Temple and Schur bounds for Cu₄ as a butterfly

All 4 sites are Cu²⁺ (s = 1/2). H = Σ J Sᵢ·Sⱼ over 5 bonds (model values, cm⁻¹):
J = 30 on 1–2
J = 10 on 1–3
J = −10 on 1–4, 2–3
J = 9 on 2–4
Bound E(S), the lowest energy of total spin S, and find the ground state's spin.

Bounds are rounded outwards (lower ones down, upper ones up), and the squared elements w and the terms of Schur's sum are rounded up. Errors and differences come from the printed numbers.

With S(…) summing spins, H is H₀ = −10 S₁·S₄ − 10 S₂·S₃ + 9 S(1,4)·S(2,3) plus V = 21 S₁·S₂ + S₁·S₃ − 9 S₃·S₄. If S(1,4) and S(2,3) have spins a and b, H₀ has Kambe's levels ε = −9.5 a(a+1) − 9.5 b(b+1) + 4.5 S(S+1) + 15. Piece by piece,
  S₁·S(2,3) ≥ −(1/2)×(1 + 1) = −1
  20 S₁·S₂ ≥ −20×(1/2)×(1/2 + 1) = −15
  −9 S₃·S₄ ≥ −9×(1/2)×(1/2) = −2.25
Pairs in several pieces get their full J: 20 + 1 = 21 on 1–2. So V ≥ −1 − 15 − 2.25 = −18.25.

By Weyl, a sector's nth level is at least its nth ε − 18.25; ρ is this bound for n = 2. Its first Kambe state has ⟨H⟩ = η ≥ E, where each bond of V adds J × projection factors × the dot product of the groups it joins. V's squared elements w to other states follow from 6j symbols, and only nonzero ones are listed. Temple gives E ≥ η − Σw/(ρ − η) if η < ρ. The Schur complement gives E ≥ L if L < ρ and Σ w/(ε − 18.25 − L) ≤ η − L.

S = 1, 3 multiplets: (a, b) = (1, 1) at ε = −14, (0, 1) at 5, (1, 0) at 5.
  η = −14 + 21×(1/2)×(1/2)×(−1) + 1×(1/2)×(1/2)×(−1) − 9×(1/2)×(1/2)×(−1) = −17.25, and ρ = −13.25.
  To (0, 1) at 5: w = (21 + 1 + 9)²×1/8 < 120.2
  To (1, 0) at 5: w = (21 − 1 + 9)²×1/8 < 105.2
  Temple: E ≥ −17.25 − 225.4/4 ≥ −73.60, worse than Weyl's −32.25.
  Schur: L = −30.4 works, as 120.2/17.15 + 105.2/17.15 ≤ 7.009 + 6.135 = 13.144 ≤ 13.15.

S = 0, 2 multiplets: (a, b) = (1, 1) at ε = −23, (0, 0) at 15.
  η = −23 + 21×(1/2)×(1/2)×(−2) + 1×(1/2)×(1/2)×(−2) − 9×(1/2)×(1/2)×(−2) = −29.5, and ρ = −3.25.
  To (0, 0) at 15: w = (21 − 1 − 9)²×3/16 < 22.69
  Temple: E ≥ −29.5 − 22.69/26.25 ≥ −30.37.
  Schur: L = −30.34 works, as 22.69/27.09 ≤ 0.838 ≤ 0.84.

Diagonalization certifies −25.397 ≤ E(1) ≤ −25.396. Errors from that upper end, relative to η − E ≈ −17.25 + 25.396 = 8.146, with Schur and Ritz keeping the lowest Kambe states exactly:
  Weyl: ≥ −32.25 (84%)
  Temple: ≥ −73.60 (592%)
  1 state: ≥ −30.4 (61%), ≤ −17.25 (100%)
Second-order perturbation theory, −17.25 − 120.2/19 − 105.2/19 ≈ −29.11, is too low by 46% of η − E.

For other spins Weyl gives E(2) ≥ −14.25 from (1, 1). So S = 0 is lowest, by between −25.397 + 29.5 = 4.103 and −25.396 + 30.34 = 4.944 cm⁻¹.